Two electrons in a triple well, in one dimension

Two electrons (ħ = m = 1) move in the continuum on the whole line, in the potential v(x) = −2 exp(−(x + 2.25)²) − 2 exp(−(x − 0.25)²) − 3 exp(−(x − 2.25)²). They have the softened Coulomb repulsion w(r) = 1/√(r² + 0.25). E is the lowest singlet, and E′ the lowest triplet.

Bounds, including those on v and orbital energies, are rounded outwards (lower ones down, upper ones up). Gaps come from the printed numbers.

Cutting the line at ±7 with Neumann conditions can only lower E, and v ≥ −0.001 outside. With one or two electrons out there, their repulsion dropped and the rest bounded as below, the energy is at least −2.154 − 0.001 = −2.155 or −2 × 0.001 = −0.002. So a lower bound for |x| < 7 holds on the whole line, up to −2.155.

Inside the cuts, orbitals 1 to 5 have energies of at least −2.154, −1.390, −1.150, −0.409, −0.022. Dropping w gives E ≥ −2 × 2.154 = −4.308.

A preliminary trial state gives E ≤ −3.25. Bazley's inequality w ≥ P[P(w + c)⁻¹P]⁻¹P − c holds for any projection P and shift c > 0. If P keeps the orbital products with energy under the cutoff −3.25 + c, all others stay at or above −3.25, and a finite matrix gives the bound. For the orbitals (1,1) alone, ⟨w⟩ ≈ 1.249 would become 1/0.6272 − 0.5 ≈ 1.094 at c = 0.5. The cutoff −2.75 keeps (1,1), (1,2), (1,3) and (2,2), where 1/(w + 0.5) ≈ [[0.627, −0.090, −0.030, −0.060], [−0.090, 0.973, −0.271, 0.106], [−0.030, −0.271, 1.118, −0.015], [−0.060, 0.106, −0.015, 0.879]]. From unrounded entries and orbital energies, H becomes [[−3.175, 0.164, 0.085, 0.093], [0.164, −2.910, 0.277, −0.121], [0.085, 0.277, −2.840, −0.011], [0.093, −0.121, −0.011, −2.121]], which gives −3.279. The best trial state's main configurations in the first eight orbitals have these uncertified weights.
orbitals | energy | in that matrix's lowest state | in the best trial state (hard-wall orbitals)
(1,1) | −2 × 2.154 = −4.308 | 0.6652 | 0.5489
(1,2) | −2.154 − 1.390 = −3.544 | 0.2885 | 0.3590
(1,3) | −2.154 − 1.150 = −3.304 | 0.0319 | 0.0573
(2,2) | −2 × 1.390 = −2.780 | 0.0144 | 0.0162
(1,4) | −2.154 − 0.409 = −2.563 | left out | 0.0079
(2,3) | −1.390 − 1.150 = −2.540 | left out | 0.0059
(1,5) | −2.154 − 0.022 = −2.176 | left out | 0.0014
all others | – | under 0.0005 | 0.0034

Rayleigh–Ritz with walls at ±7 gives upper bounds, and gaps are relative to w's effect, 1.05.
c | cutoff | Neumann states | lower | upper | gap | time
0.5 | −2.75 | 4 | −3.279 | −3.232 | 4.5% | 30 ms
1.5 | −1.75 | 11 | −3.265 | −3.253 | 1.1% | 30 ms
3 | −0.25 | 29 | −3.2608 | −3.2573 | 0.33% | 30 ms
10 | 6.75 | 147 | −3.25948 | −3.25924 | 0.023% | 50 ms
30 | 26.75 | 475 | −3.259413 | −3.259402 | 0.0010% | 0.24 s
So −3.259413 ≤ E ≤ −3.259402. Removing one electron leaves one electron in [−2.15324, −2.15323], costing 1.106162 to 1.106183.

The same method encloses the other state.
state | bound without w (inside the cuts) | main orbitals and weight | lower | upper | minus E
lowest triplet | −3.544 | (1,2), 73% | −3.184301 | −3.184283 | [0.075101, 0.075130]

Other repulsions give:
w | E | E′ − E
0.1/√(r² + 0.25) | [−4.18281, −4.18280] | [0.68525, 0.68528]
0.25/√(r² + 0.25) | [−4.00244, −4.00243] | [0.56787, 0.56789]
0.5/√(r² + 0.25) | [−3.71845, −3.71844] | [0.37711, 0.37713]
1.5/√(r² + 0.25) | [−3.05548, −3.05546] | [0.00896, 0.00900]